Torsional levels of 4-vinylthiazole

Let φ be the N–C–C–C dihedral angle of 4-vinylthiazole (SMILES C=Cc1cscn1). In cm⁻¹, on 2π-periodic functions,

H = −(d/dφ)F(d/dφ) + V, F = 1.54 − 0.11 cos φ + 0.08 cos 2φ,
V = 1023 − 13 cos φ − 844 cos 2φ − 223 cos 3φ + 65 cos 4φ − 8 cos 5φ.

V was fitted to MP2/def2-TZVP energies along a relaxed scan (rms error 7 cm⁻¹), and F to the inverse reduced moment of inertia; the rounded numbers define H. Let E₀ < E₁ < … be the levels whose states are even in φ. Bound the ground level E₀ and the spacings above it, and find what they prove about the shape of 4-vinylthiazole. All claims are about this model, not about experiment.

Bounds, including derived ones, the tabulated min U and any figure marked "at least", are rounded outwards (lower ones down, upper ones up). Percentages come from the printed numbers.

Between 0° and 180°, V peaks at 82° (1973.3). The well at 0° has V = 0.000 and V″ = 4556.00, so its harmonic quantum is √(2·1.51000·4556.00) = 117.299 and its harmonic ground level 58.650. The well at 180° has V = 488.000 and V″ = 116.000, so its harmonic quantum is √(2·1.73000·116.000) = 20.034 and its harmonic ground level 498.017.

For any S(φ), Barta's inequality with exp S gives E₀ ≥ min U, where U = V − (FS′)′ − FS′². A cosine series S makes U a polynomial in cos φ, whose minimum is checked by Sturm's theorem.

S = 30 cos φ gives U ≈ 348.0 + 56.8 cos φ − 190.3 cos 2φ − 244.2 cos 3φ + 83.0 cos 4φ − 8.0 cos 5φ, with the minima 45.3 at 0° and 45.8 at 134°.

S = 33.2 cos φ + 1.32 cos 2φ gives a U with the minima 58.028 at 7° and 58.411 at 130°.

S = 34.45234 cos φ + 1.831634 cos 2φ − 0.3627405 cos 3φ gives a U with the minima 58.156459 at 0°, 58.156459 at 11° and 58.156686 at 113°.

cosines in S | best min U found | distance to the upper bound 58.156992, relative to the zero-point energy 58.2 | time
1 | 45.3 | 22% | 80 ms
2 | 58.02 | 0.24% | 100 ms
3 | 58.15645 | 0.00093% | 200 ms

Excited levels need another argument. Keep cos mφ for m ≤ M. Within the omitted waves H ≥ 1.44m², and only the first 5 of them couple back, so a finite matrix bounds every level from below. That floor passes E₂ only from m ≈ √(505.4/1.44) = 18.7. The upper ends are Ritz values, and the results after this table use M = 42. Rows that would repeat the one above are left out.

M | E₀ | E₂ | time
6 | [−182, 110] | [113, 689] | 7 ms
12 | [−15, 61] | [140, 506] | 10 ms
18 | [58.07, 58.19] | [321, 506] | 20 ms
24 | [58.15693, 58.15704] | [505.437052, 505.437053] | 20 ms
30 | [58.156991, 58.156992] | [505.437052, 505.437053] | 30 ms

In this table Barta's bound with 3 cosines is passed at M = 24. The lowest harmonic level, 58.650, is too high by at least 0.49.

With E₁ in [287.3887, 287.3888], the spacing E₁ − E₀ is 229.23 to 229.24. The same truncation works in the other sector, where the bounds are subtracted before rounding. Among sin mφ, the lowest level is 115.52 to 115.53 above E₀. E₀ is about 1915.1 below the lowest peak, at 82°.

Which levels belong to the well at 180°? A Ritz vector's residual, over the certified distance to the neighbouring levels, bounds the error in any probability (Davis–Kahan), here by 5×10⁻⁸. The weights from 82° to 180°, with its symmetric images, are:

level | energy | weight
E₀ | [58.156991, 58.156992] | ≤ 0.001
E₁ | [287.3887, 287.3888] | ≤ 0.001
E₂ | [505.437052, 505.437053] | ≥ 0.999

So E₂ is the first of these levels to lie mostly in that range, and it is below the well's rim, 1973.3. That conformer of 4-vinylthiazole is 447.28 to 447.29 cm⁻¹ above the ground level. Against the well at 0°, the minima alone would say 488.00, and the harmonic levels 439.37.

Gaps and ratios use the printed bounds unless stated. Intermediate decimals and uncertified values are each rounded from full precision.